An exotic atom with one τ⁻, one p̄ and two K⁻ around a charge 8

One τ⁻, one p̄ and two K⁻, with masses rounded to 11/3, 15/8 and 1, move in the continuum around a fixed point charge, with Coulomb forces alone: H = Σ (pᵢ²/(2mᵢ) − 8/rᵢ) + Σ 1/rᵢⱼ. The K⁻ are bosons. Bound the lowest energy E.

Final and intermediate bounds are rounded outwards (lower ones down, upper ones up). Gaps come from the printed bounds.

1. No repulsion. The 1s orbitals have exponents 88/3, 15 and 8 and energies −352/3, −60 and −32, so E ≥ −352/3 − 60 − 2·32 = −724/3 ≥ −241.34.

2. Pair projections. By Cauchy–Schwarz, 1/rᵢⱼ is at least 1/⟨rᵢⱼ⟩ times the projector on both being in 1s. For 1s exponents a and b, ⟨r⟩ = 3/(2a) + 3/(2b) − (3a² + 7ab + 3b²)/(2(a + b)³). With lengths in units of 1/8:
τ⁻p̄: ⟨r⟩ = 3/(22/3) + 3/(15/4) − (3·(11/3)² + 7·(11/3)·(15/8) + 3·(15/8)²)/(2·(133/24)³) ≤ 0.9183, and 8/0.9183 ≥ 8.711
τ⁻K⁻: ⟨r⟩ = 3/(22/3) + 3/2 − (3·(11/3)² + 7·(11/3) + 3·1²)/(2·(14/3)³) ≤ 1.570, and 8/1.570 ≥ 5.095
p̄K⁻: ⟨r⟩ = 3/(15/4) + 3/2 − (3·(15/8)² + 7·(15/8) + 3·1²)/(2·(23/8)³) ≤ 1.739, and 8/1.739 ≥ 4.600
K⁻K⁻: ⟨r⟩ = 35/16 ≤ 2.188, and 8/2.188 ≥ 3.656
Leaving 1s costs at least 88 for τ⁻, 45 for p̄ and 24 for K⁻. The projectors commute, so it's enough to list the extra energy by how many of each species stay in 1s:
(1, 1, 2): 8.711 + 2·5.095 + 2·4.600 + 3.656 = 31.757
(1, 1, 1): 24 + 8.711 + 5.095 + 4.600 = 42.406
(1, 0, 2): 45 + 2·5.095 + 3.656 = 58.846
(0, 1, 2): 88 + 2·4.600 + 3.656 = 100.856
In all other cases the excitations alone cost more than the first row. The least is at (1, 1, 2), so E ≥ −724/3 + 31.757 ≥ −209.58.

3. A trial state. The orbital e^(−ar) has ⟨p²⟩ = a² and ⟨1/r⟩ = a, and repels e^(−br) by ab(a² + 3ab + b²)/(a + b)³. Use e^(−29r) for τ⁻, e^(−13r) for p̄ and e^(−6.2r) for K⁻.
τ⁻: 29²/(22/3) − 8·29 ≤ −117.31
p̄: 13²/(15/4) − 8·13 ≤ −58.93
K⁻: 6.2²/2 − 8·6.2 = −30.38
τ⁻p̄: ⟨1/r⟩ = 29·13·(29² + 3·29·13 + 13²)/42³ ≤ 10.895
τ⁻K⁻: ⟨1/r⟩ = 29·6.2·(29² + 3·29·6.2 + 6.2²)/35.2³ ≤ 5.850
p̄K⁻: ⟨1/r⟩ = 13·6.2·(13² + 3·13·6.2 + 6.2²)/19.2³ ≤ 5.116
K⁻K⁻: ⟨1/r⟩ = 5·6.2/8 = 3.875
E ≤ −117.31 − 58.93 − 2·30.38 + 10.895 + 2·5.850 + 2·5.116 + 3.875 ≤ −200.29.

Result: −209.58 ≤ E ≤ −200.29. The gap is 22.6% of the trial energy's rise above step 1, 41.05. The trial orbitals correspond to charges of about 7.91 for τ⁻, 6.93 for p̄ and 6.20 for K⁻.

Second case. One τ⁻, one p̄ and two K⁻, with masses rounded to 11/3, 15/8 and 1, move in the continuum around a fixed point charge, with Coulomb forces alone: H = Σ (pᵢ²/(2mᵢ) − 10/rᵢ) + Σ 1/rᵢⱼ.

1. No repulsion. The 1s orbitals have exponents 110/3, 75/4 and 10 and energies −550/3, −375/4 and −50, so E ≥ −550/3 − 375/4 − 2·50 = −4525/12 ≥ −377.09.

2. Pair projections. With lengths in units of 1/10:
τ⁻p̄: ⟨r⟩ = 3/(22/3) + 3/(15/4) − (3·(11/3)² + 7·(11/3)·(15/8) + 3·(15/8)²)/(2·(133/24)³) ≤ 0.9183, and 10/0.9183 ≥ 10.889
τ⁻K⁻: ⟨r⟩ = 3/(22/3) + 3/2 − (3·(11/3)² + 7·(11/3) + 3·1²)/(2·(14/3)³) ≤ 1.570, and 10/1.570 ≥ 6.369
p̄K⁻: ⟨r⟩ = 3/(15/4) + 3/2 − (3·(15/8)² + 7·(15/8) + 3·1²)/(2·(23/8)³) ≤ 1.739, and 10/1.739 ≥ 5.750
K⁻K⁻: ⟨r⟩ = 35/16 ≤ 2.188, and 10/2.188 ≥ 4.570
Leaving 1s costs at least 137.5 for τ⁻, 70.31 for p̄ and 37.5 for K⁻.
(1, 1, 2): 10.889 + 2·6.369 + 2·5.750 + 4.570 = 39.697
(1, 1, 1): 37.5 + 10.889 + 6.369 + 5.750 = 60.508
(1, 0, 2): 70.31 + 2·6.369 + 4.570 = 87.618
(0, 1, 2): 137.5 + 2·5.750 + 4.570 = 153.57
In all other cases the excitations alone cost more than the first row. The least is at (1, 1, 2), so E ≥ −4525/12 + 39.697 ≥ −337.39.

3. A trial state. Use e^(−36r) for τ⁻, e^(−17r) for p̄ and e^(−8r) for K⁻.
τ⁻: 36²/(22/3) − 10·36 ≤ −183.27
p̄: 17²/(15/4) − 10·17 ≤ −92.93
K⁻: 8²/2 − 10·8 = −48
τ⁻p̄: ⟨1/r⟩ = 36·17·(36² + 3·36·17 + 17²)/53³ ≤ 14.063
τ⁻K⁻: ⟨1/r⟩ = 36·8·(36² + 3·36·8 + 8²)/44³ ≤ 7.520
p̄K⁻: ⟨1/r⟩ = 17·8·(17² + 3·17·8 + 8²)/25³ ≤ 6.624
K⁻K⁻: ⟨1/r⟩ = 5·8/8 = 5
E ≤ −183.27 − 92.93 − 2·48 + 14.063 + 2·7.520 + 2·6.624 + 5 ≤ −324.84.

Result: −337.39 ≤ E ≤ −324.84. The gap is 24.0% of the trial energy's rise above step 1, 52.25. The trial orbitals correspond to charges of about 9.82 for τ⁻, 9.07 for p̄ and 8.00 for K⁻.

Third case. One τ⁻, one p̄ and two K⁻, with masses rounded to 11/3, 15/8 and 1, move in the continuum around a fixed point charge, with Coulomb forces alone: H = Σ (pᵢ²/(2mᵢ) − 12/rᵢ) + Σ 1/rᵢⱼ.

1. No repulsion. The 1s orbitals have exponents 44, 45/2 and 12 and energies −264, −135 and −72, so E ≥ −264 − 135 − 2·72 = −543.

2. Pair projections. With lengths in units of 1/12:
τ⁻p̄: ⟨r⟩ = 3/(22/3) + 3/(15/4) − (3·(11/3)² + 7·(11/3)·(15/8) + 3·(15/8)²)/(2·(133/24)³) ≤ 0.9183, and 12/0.9183 ≥ 13.067
τ⁻K⁻: ⟨r⟩ = 3/(22/3) + 3/2 − (3·(11/3)² + 7·(11/3) + 3·1²)/(2·(14/3)³) ≤ 1.570, and 12/1.570 ≥ 7.643
p̄K⁻: ⟨r⟩ = 3/(15/4) + 3/2 − (3·(15/8)² + 7·(15/8) + 3·1²)/(2·(23/8)³) ≤ 1.739, and 12/1.739 ≥ 6.900
K⁻K⁻: ⟨r⟩ = 35/16 ≤ 2.188, and 12/2.188 ≥ 5.484
Leaving 1s costs at least 198 for τ⁻, 101.25 for p̄ and 54 for K⁻.
(1, 1, 2): 13.067 + 2·7.643 + 2·6.900 + 5.484 = 47.637
(1, 1, 1): 54 + 13.067 + 7.643 + 6.900 = 81.61
(1, 0, 2): 101.25 + 2·7.643 + 5.484 = 122.02
(0, 1, 2): 198 + 2·6.900 + 5.484 = 217.284
In all other cases the excitations alone cost more than the first row. The least is at (1, 1, 2), so E ≥ −543 + 47.637 ≥ −495.37.

3. A trial state. Use e^(−43r) for τ⁻, e^(−21r) for p̄ and e^(−10r) for K⁻.
τ⁻: 43²/(22/3) − 12·43 ≤ −263.86
p̄: 21²/(15/4) − 12·21 = −134.4
K⁻: 10²/2 − 12·10 = −70
τ⁻p̄: ⟨1/r⟩ = 43·21·(43² + 3·43·21 + 21²)/64³ ≤ 17.220
τ⁻K⁻: ⟨1/r⟩ = 43·10·(43² + 3·43·10 + 10²)/53³ ≤ 9.356
p̄K⁻: ⟨1/r⟩ = 21·10·(21² + 3·21·10 + 10²)/31³ ≤ 8.255
K⁻K⁻: ⟨1/r⟩ = 5·10/8 = 6.25
E ≤ −263.86 − 134.4 − 2·70 + 17.220 + 2·9.356 + 2·8.255 + 6.25 ≤ −479.56.

Result: −495.37 ≤ E ≤ −479.56. The gap is 24.9% of the trial energy's rise above step 1, 63.44. The trial orbitals correspond to charges of about 11.7 for τ⁻, 11.2 for p̄ and 10.0 for K⁻. Each particle outside 1s adds at least 33.9 in step 2, where (1, 1, 1) is the cheapest of all cases, so their mean number in the ground state is at most 15.81/33.9 ≤ 0.47.